¹⁸⁷Pb in the i13/2–p3/2–f5/2–p1/2 shell model with a surface delta force, spin 5/2

¹⁸⁷Pb is modelled as five neutrons outside an inert ¹⁸²Pb core, in the finite basis of the orbits 0i13/2, 2p3/2, 1f5/2 and 2p1/2 at ε = 0, 0.7, 1 and 1.6 MeV. They interact only through the surface delta force −4πA δ(Ω₁₂), with all radial integrals set to 1 and A = 0.1 MeV. Bound E, the lowest of the 245 levels with spin I = 5/2 and either parity.

Bounds are rounded outwards (lower ones down, upper ones up). Gaps come from the printed numbers.

Some diagonal elements of the interaction V, in MeV:
i13/2–i13/2, J = 0, 2, 4, 6, 8, 10, 12: −0.70, −0.17, −0.09, −0.06, −0.04, −0.03, −0.02
i13/2–p3/2, J = 5…8: −0.18, 0, −0.06, 0
i13/2–f5/2, J = 4…9: 0, −0.03, 0, −0.06, 0, −0.16
p3/2–p3/2, J = 0, 2: −0.20, −0.04
p3/2–f5/2, J = 1…4: 0, −0.03, 0, −0.11
f5/2–f5/2, J = 0, 2, 4: −0.30, −0.07, −0.03
Between J = 0 pairs in i13/2, p3/2, f5/2, p1/2, V ≈ [−0.70, −0.37, −0.46, −0.26; −0.37, −0.20, −0.24, −0.14; −0.46, −0.24, −0.30, −0.17; −0.26, −0.14, −0.17, −0.10].

Average over all determinants of (i13/2)⁵. Pair counts times means of the unrounded V are 10·(−0.054) for i13/2–i13/2. With Σε = 0, this centroid, taken without regard to spin, is −0.54.

H is the sum over 10 pairs of V + (ε₁ + ε₂)/4, whose lowest eigenvalues are at least −1.118 (J = 0⁺), −0.295 (J = 2⁺), −0.125 (J = 4⁺) and −0.061 (J = 6⁺). So E ≥ 10·(−1.118) ≥ −11.18. By Sasaki's bound one pair state holds at most (5 − 1)/2 = 2 pairs, so filling the multiplets gives E ≥ 2·(−1.118) + 8·(−0.295) ≥ −4.60.

Minimizing ⟨H⟩ over two-body density matrices that obey necessary conditions gives a lower bound. Coupled to good angular momentum, the matrix has 67 entries, with ⟨I²⟩ = 35/4 (which fixes the spin only on average). D, Q and G require ⟨O†O⟩ ≥ 0 for O = aa, a†a† and a†a, and T1 and T2 require ⟨O†O + OO†⟩ ≥ 0 for a†a†a† and a†a†a, in blocks labelled by the rank and parity of O. Where a row's optimum clearly violates a block not yet imposed, one is named.
conditions | blocks, largest size | E ≥ | gap | violated eigenvalue | time
D | 15, 6 | −7.06 | 1258% | G(1⁺): −0.52 | 40 ms
DQ | 30, 6 | −7.06 | 1258% | G(1⁺): −0.52 | 60 ms
DG | 35, 9 | −2.19 | 244% | T2(11/2⁺): −0.010 | 0.1 s
DQG | 50, 9 | −2.19 | 244% | T2(11/2⁺): −0.010 | 0.1 s
+T1 | 80, 16 | −2.19 | 244% | T2(11/2⁺): −0.010 | 0.3 s
+T2 | 115, 50 | −2.18 | 242% | – | 1 s
From above, diagonalization in the better parity sector (1,870 states, 0.3 s) gives −1.02. So −2.18 ≤ E ≤ −1.02 MeV, with the lower bound from the +T2 row, whose own certificate isn't printed. Gaps to that upper bound are shares of 0.48 MeV, the trial state's gain below the centroid.

In the trial state, the DQG certificate's squares make up its gap of 1.17 MeV (G 100%, D under 1%). Of its 20 G blocks, these matter most. Listed, from unrounded values, are the lowest eigenvalue at the DQ optimum, the MeV lost if the block is dropped, its squares' value in the trial state, and the main transitions in its leading square.
block | eigenvalue | loss | value | transitions
(9⁺) | −0.25 | 0.089 | 0.11 | 100% i13/2→i13/2
(1⁺) | −0.52 | 0.059 | 0.003 | 50% f5/2→f5/2, 13% f5/2→p3/2, 11% p1/2→p1/2
(3⁺) | −0.52 | 0.037 | 0.28 | 38% f5/2→f5/2, 32% p1/2→f5/2, 15% f5/2→p1/2
(5⁺) | −0.44 | 0.017 | 0.24 | 99% i13/2→i13/2
(4⁻) | −0.31 | 0.011 | 0.03 | 92% f5/2→i13/2, 8% i13/2→f5/2
(6⁻) | −0.37 | 0.0079 | 0.04 | 47% p1/2→i13/2, 24% f5/2→i13/2, 21% p3/2→i13/2

The orbits' occupations (uncertified), and the number of pairs in the fullest J = 0 state:
optimum | i13/2 | p3/2 | f5/2 | p1/2 | pairs
DQ | 3.40 | 0.69 | 0.73 | 0.18 | 6.58
DQG | 4.57 | 0.21 | 0.19 | 0.03 | 2.03
+T1 | 4.57 | 0.21 | 0.19 | 0.03 | 2.03
+T2 | 4.58 | 0.20 | 0.19 | 0.03 | 2.01
diagonalization | 4.85 | 0.07 | 0.07 | 0.01 | 0.60

With ⟨H⟩ ≤ −1.02 added, the last rung proves that the lowest state has, on average, 2.58 to 5.00 nucleons in i13/2, 0.00 to 1.96 in p3/2, 0.00 to 1.72 in f5/2 and 0.00 to 0.85 in p1/2.